Random springs in a harmonic body-centred cubic lattice: the zero-point energy

Atoms of mass 1 on the infinite body-centred cubic lattice have one displacement x each. A site has 8 neighbours. A bond costs ½K(x_i − x_j)², with K = 1, and each site has a tether 2x². Independently, with probability 1/2, each bond has its stiffness multiplied by 4.
Bound the quantum ground-state energy per atom, e, with ħ = 1.

Bounds and ranges, including those in percent, are rounded outwards (lower ends down, upper ends up). Gaps and other percentages come from the printed bounds.

Let ξ = 1 or 4 be the factor on a bond's stiffness, so that ξ_k = ⟨ξᵏ⟩ = 5/2, 17/2, 65/2, 257/2. With D the force-constant matrix in mass-weighted coordinates, e = ½ tr √D per atom. This is 1.719198 to 1.719199 if every ξ = 1, and 2.957612 to 2.957613 if every ξ = 4. It is jointly concave in the ξ's and, as a trace norm, jointly convex in their square roots. By Jensen's inequality, the uniform crystal with ξ = 5/2 gives e ≤ 2.420, and that with ξ = 9/4 = ⟨√ξ⟩² gives e ≥ 2.317. Raising one ξ lowers D^(−1/2), and with it the slope of e in any other, so e is also concave in the probability. Two pure domains thus give e ≥ 1/2 × 1.719198 + 1/2 × 2.957612 ≥ 2.338.

At most μ₀ = 1 mode per atom can have ω > 0. The moments μ_k = tr Dᵏ per atom are sums over closed walks on the springs. Staying on one has the weight K(1/m_i + 1/m_j), and stepping to another at the same atom ±K/m (a tether is a spring with one end fixed). Using one bond j times brings a factor ξ_j:
μ₁ = 4 + 8ξ₁ = 24
μ₂ = 16 + 64ξ₁ + 16ξ₂ + 56ξ₁² = 662
μ₃ = 64 + 384ξ₁ + 192ξ₂ + 672ξ₁² + 32ξ₃ + 336ξ₁ξ₂ + 336ξ₁³ = 20286
μ₄ = 256 + 2048ξ₁ + 1536ξ₂ + 5376ξ₁² + 512ξ₃ + 5376ξ₁ξ₂ + 5376ξ₁³ + 64ξ₄ + 896ξ₁ξ₃ + 504ξ₂² + 4144ξ₁²ξ₂ + 1776ξ₁⁴ = 673875

Now 2e sums ω over the modes, and μ_k sums ω²ᵏ. By Hölder's inequality, e ≤ ½√(μ₀μ₁) ≤ 2.4495 and e ≥ ½√(μ₁³/μ₂) ≥ 2.2848. Polynomials that are nonnegative for ω ≥ 0 and have no odd power beyond ω, summed over the modes, do better:
(ω − 4)²(ω − 6)²(ω² + 20ω + 124) = ω⁶ − 128ω⁴ + 9328ω² − 48000ω + 71424 ≥ 0, so 96000e ≤ 71424μ₀ + 9328μ₁ − 128μ₂ + μ₃, or e ≤ 2.4047.
ω(ω − 4)²(ω − 6)²(31ω³ + 620ω² + 4444ω + 12000) = 31ω⁸ − 3368ω⁶ + 137968ω⁴ − 3200256ω² + 6912000ω ≥ 0, so 13824000e ≥ 3200256μ₁ − 137968μ₂ + 3368μ₃ − 31μ₄, or e ≥ 2.3802.

Such polynomials with n double roots need the moments up to μ_2n, and the best roots are Gauss nodes. The moments are exact, from an expansion in the fluctuations of ξ with the listed number of terms.
n | μ_2n/μ_(2n−1) | terms | e ≥ | e ≤ | gap/upper bound | seconds from n − 1 to n
2 | 33.2 | 471 | 2.3841 | 2.4047 | 0.86% | 0.004
3 | 37.2 | 8127 | 2.3975 | 2.4016 | 0.17% | 0.02
4 | 39.9 | 136135 | 2.40014 | 2.40112 | 0.041% | 0.5
5 | 41.8 | 2242047 | 2.400784 | 2.401042 | 0.011% | 15
In all, 2.400784 ≤ e ≤ 2.401042.

The random mixture lies 2.66% to 2.68% above two pure domains. At other probabilities, with n = 4:
probability | μ₁ | μ₂ | e ≥ | e ≤ | excess over domains
0.1 | 14.4 | 233.84 | 1.86793 | 1.86831 | 1.35% to 1.38%
0.25 | 18 | 375.5 | 2.07860 | 2.07930 | 2.45% to 2.49%
0.75 | 30 | 1011.5 | 2.69075 | 2.69190 | 1.61% to 1.66%
0.9 | 33.6 | 1251.44 | 2.85286 | 2.85407 | 0.67% to 0.72%